Electron capture from hydrogen (n = 4) into C⁵⁺ (n = 18)

An electron in ℝ³ has H = −½Δ − 6/r_A − 1/r_B in atomic units, with A and B fixed R apart. In ξ = (r_A+r_B)/R and η = (r_B−r_A)/R, the level 19xδ of CH⁶⁺ has axial angular momentum m = 2, no node in ξ and 16 nodes in η, and 20yδ has one more in η (the names are those of the united atom). How close do their energies E come for 150 ≤ R ≤ 230?

Bounds are rounded outwards (lower ones down, upper ones up). Percentages and the tables' bounds on the gap come from the printed numbers.

A's n = 18 parabolic state with n₁ = 0, n₂ = 15 has E ≈ −1/18 − 1/R − 135/(2R²) − 9243/(2R³), and B's n = 4 state with n₂ = 1 has E ≈ −1/32 − 6/R − 36/R² + 432/R³. To order 1/R these uncertified curves meet at 5/(7/288) = 206, and with all their terms at 193. Their combinations have 15 + 1 = 16 or 17 nodes in η.

With E = −2p²/R², 2r_Ar_B(H−E) is the sum of X = −∂(ξ²−1)∂ + 4/(ξ²−1) + p²(ξ²−1) − 7Rξ on ξ > 1 and Y = −∂(1−η²)∂ + 4/(1−η²) + p²(1−η²) − 5Rη on |η| < 1. Both levels use X's lowest eigenvalue α, with Y's 17th or 18th β. Those never coincide, so 19xδ and 20yδ can't cross. As α + β grows with p and vanishes at a level, the level is above a trial energy exactly when α + β > 0 there. On Laguerre and Legendre series, X and Y are diagonal plus a sum of squares. Dropping the squares beyond a cut gives exact floors under α and β, and zeroing the coefficients beyond it gives ceilings.
At R = 190.631 and p = 34.04125, 19xδ has α ≤ −1194.916 and β ≤ 1194.914, so α + β ≤ −0.002, and 20yδ has α ≥ −1194.917 and β ≥ 1194.918, so α + β ≥ 0.001. In Y, 1159(1−η²) − 953.2η crests at η = −0.41 with the value 1355.0, 160.1 above 19xδ's β ≈ 1194.9, so the electron has to tunnel from B to A.

At 190.631, cuts at N Laguerre and L Legendre terms give:
N | L | 19xδ | 20yδ | apart by at least | time
3 | 39 | [−0.0967, −0.0637] | [−0.0872, −0.0598] | overlap | 40 ms
3 | 42 | [−0.0788, −0.0637] | [−0.0711, −0.0620] | overlap | 40 ms
4 | 46 | [−0.06460, −0.06377] | [−0.06379, −0.06354] | overlap | 50 ms
4 | 50 | [−0.063799, −0.063775] | [−0.063789, −0.063770] | overlap | 60 ms
5 | 54 | [−0.06377595, −0.06377575] | [−0.06377548, −0.06377529] | 0.00000027 | 60 ms
6 | 58 | [−0.063775777, −0.063775774] | [−0.063775311, −0.063775309] | 0.000000463 | 60 ms

From 150 to 230 the two trade places. The last column has each one's probability (uncertified) of being on B's side of the crest in Y's potential.
R | 19xδ | 20yδ | gap ≤ | on B
150 | [−0.0731, −0.0730] | [−0.0685, −0.0684] | 0.0047 | 0.99, 0.06
190.62 | [−0.0637776, −0.0637775] | [−0.0637763, −0.0637762] | 1.4×10⁻⁶ | 0.97, 0.03
190.628 | [−0.06377621, −0.06377620] | [−0.06377563, −0.06377562] | 5.9×10⁻⁷ | 0.80, 0.20
190.631 | [−0.0637757743, −0.0637757742] | [−0.0637753093, −0.0637753092] | 4.66×10⁻⁷ | 0.53, 0.47
190.635 | [−0.06377536, −0.06377535] | [−0.06377475, −0.06377474] | 6.2×10⁻⁷ | 0.17, 0.83
190.64 | [−0.0637750, −0.0637749] | [−0.0637740, −0.0637739] | 1.1×10⁻⁶ | 0.05, 0.95
230 | [−0.0618, −0.0617] | [−0.0581, −0.0580] | 0.0038 | <0.01, >0.99

A table says nothing between its rows, but the product RE falls as R grows, by the virial theorem. So on a stretch [x, y] the gap is at least (y × 20yδ's floor at y − x × 19xδ's ceiling at x)/y. For instance,
on [218, 230], (218×0.0622 − 230×0.0581)/230 ≥ 0.000854;
on [209.1, 218], (209.1×0.0626 − 218×0.0596)/218 ≥ 0.000444;
on [203.1, 209.1], (203.1×0.0629 − 209.1×0.0609)/209.1 ≥ 0.000195;
on [190.63158, 190.6322], (190.63158×0.0637757 − 190.6322×0.06377516)/190.6322 ≥ 3.32×10⁻⁷;
on [190.63097, 190.63158], (190.63097×0.06377577 − 190.63158×0.06377524)/190.63158 ≥ 3.25×10⁻⁷;
on [190.63034, 190.63097], (190.63034×0.06377586 − 190.63097×0.06377532)/190.63097 ≥ 3.29×10⁻⁷;
on [158, 169], (158×0.0708 − 169×0.0657)/169 ≥ 0.000491;
on [150, 158], (150×0.073 − 158×0.0671)/158 ≥ 0.00220.
59 stretches prove a gap of at least 3.00×10⁻⁷, 83 stretches (6.1 s) prove 4.30×10⁻⁷, and 121 stretches (8.7 s) prove 4.55×10⁻⁷. So the least gap is in [4.55×10⁻⁷, 4.66×10⁻⁷], which fixes it to 2.4%; its top end is 0.0015% of hydrogen's n = 4 binding energy.

The slopes of the two series differ by 5/R² − 63/R³ − 15161/R⁴ = 0.000117 at R = 191. With that, Landau–Zener theory (no bound) gives even odds of capture in one passage at the radial speed π(4.66×10⁻⁷)²/(2 ln 2 × 0.000117) = 4.2×10⁻⁹.